How much charge puts OLi¹⁰⁺'s 1sσ level at −50?

An electron in ℝ³ has H = −½Δ − λ(8/r_A + 3/r_B) in atomic units, with A and B fixed 0.2 apart. 1sσ is the lowest level with axial angular momentum 0. We enclose the coupling λ at which its energy is −50.

Bounds are rounded outwards (lower ones down, upper ones up), and the denominator ⟨P·WP⟩ is rounded down. Gaps come from the printed bounds.

Put ξ = (r_A+r_B)/0.2, η = (r_B−r_A)/0.2 and ψ = e^(−ξ)P(ξ,η). Times 2r_Ar_B, the equation becomes LP = λWP, with W = 2.2ξ + η ≥ 1.2 and
LP = −(ξ²−1)(P_ξξ − 2P_ξ) − 2ξ(P_ξ − P) − (1−η²)(P_ηη − P) + 2ηP_η.
L is symmetric for the weight e^(−2ξ), under which ξ and η are independent, with ⟨ξ⟩ = 3/2, ⟨ξ²⟩ = 5/2, ⟨ξ³⟩ = 19/4, ⟨ξ⁴⟩ = 21/2, ⟨η²⟩ = 1/3, ⟨η⁴⟩ = 1/5, ⟨η⁶⟩ = 1/7 and ⟨η⁸⟩ = 1/9.

λ is the lowest eigenvalue of this problem, and Temple's bound needs a floor ρ under the second. The values of 1/λ are the eigenvalues of the attraction relative to −½Δ + 50. For one charge Z they are (1/10)Z times 1 (once), 1/2, 1/3, …, from hydrogen's levels at m = 0. By Weyl's inequality, the sum's second is at most A's second plus B's first. So 1/λ₂ ≤ (4/5)(1/2) + (3/10)(1), and ρ = 10/7 will do. Adding the two top ones already gives λ ≥ 10/11.

L acts as
L(1) = 1 + 2ξ − η²,
L(η) = 3η + 2ξη − η³,
L(η²) = −2 + 7η² + 2ξη² − η⁴,
L(ξ) = −2 − ξ + 4ξ² − ξη²,
so P = 12 + ξ + 7η + 3η² has LP = 4 + 23ξ + 21η + 4ξ² + 14ξη + 9η² + 5ξη² − 7η³ − 3η⁴ and WP = 26.4ξ + 12η + 2.2ξ² + 16.4ξη + 7η² + 6.6ξη² + 3η³.
Then ⟨P·LP⟩/⟨P·WP⟩ ≈ 876.381/839.090, the mean, is between 1.0444 and 1.0445, so λ ≤ 1.0445. The residual f = LP − 1.04WP is
4 − 4.456ξ + 8.52η + 1.712ξ² − 3.056ξη + 1.72η² − 1.864ξη² − 10.12η³ − 3η⁴.
Averaged over η, f² is about 20.243 − 45.053ξ + 42.806ξ² − 17.385ξ³ + 2.9309ξ⁴, and its exact coefficients give ⟨f²⟩ ≤ 7.88. The variance is at most ⟨f²/W⟩/⟨P·WP⟩, and W ≥ 1.2 puts that under 7.88/(1.2×839.090) ≤ 0.00783. Temple's bound, mean − variance/(ρ − mean), is λ ≥ 1.0444 − 0.00783/(10/7 − 1.0445) ≥ 1.024.

Goerisch's device recovers what W ≥ 1.2 wastes: for any polynomial w, ⟨f²/W⟩ ≤ 2⟨fw⟩ − ⟨Ww²⟩ + ⟨(f−Ww)²⟩/1.2. From 6.57 at w = 0, the best w of degrees (0,1) in ξ and η gives 4.25 (λ ≥ 1.0312), (1,2) gives 2.89 (λ ≥ 1.0354), (1,4) gives 1.98 (λ ≥ 1.0382), (2,6) gives 1.82 (λ ≥ 1.0387) and (4,8) gives 1.78 (λ ≥ 1.0388).

At w = 0, dropping any term but the 12 from 12 + ξ + 7η + 3η² leaves [0.75, 1.11] without 7η, [0.92, 1.06] without 3η² and [1.021, 1.045] without ξ.

Lehmann's method maximizes Temple's bound over all P of given degrees in ξ and η, still with ρ = 10/7. The small w has the same degrees as P, and the large w, which the gap refers to, one more in ξ and two more in η. Each row raises whichever degree turns out to help more.
degrees | λ ≥ (small w) | λ ≥ (large w) | λ ≤ | gap/λ | time
(0,0) | 0.709 | 0.937 | 1.112 | 17% | 2 ms
(0,1) | 0.939 | 1.002 | 1.053 | 4.9% | 3 ms
(0,2) | 1.0250 | 1.0358 | 1.0438 | 0.77% | 4 ms
(1,2) | 1.0357 | 1.0393 | 1.0428 | 0.34% | 10 ms
(1,3) | 1.04124 | 1.04189 | 1.04239 | 0.048% | 20 ms
(2,3) | 1.04194 | 1.04216 | 1.04235 | 0.018% | 40 ms
(2,4) | 1.042224 | 1.042288 | 1.042339 | 0.0049% | 50 ms
(3,4) | 1.042312 | 1.042325 | 1.042336 | 0.0011% | 0.1 s
(4,4) | 1.0423267 | 1.0423315 | 1.0423356 | 0.00039% | 0.1 s

By scaling, charges 8 and 3 at the distance 0.2λ have the energy (−50)/λ². By the virial theorem, distance times energy falls as they part, so OLi¹⁰⁺ at 0.2 has 1sσ above (−50)/1.042331 ≥ −47.97.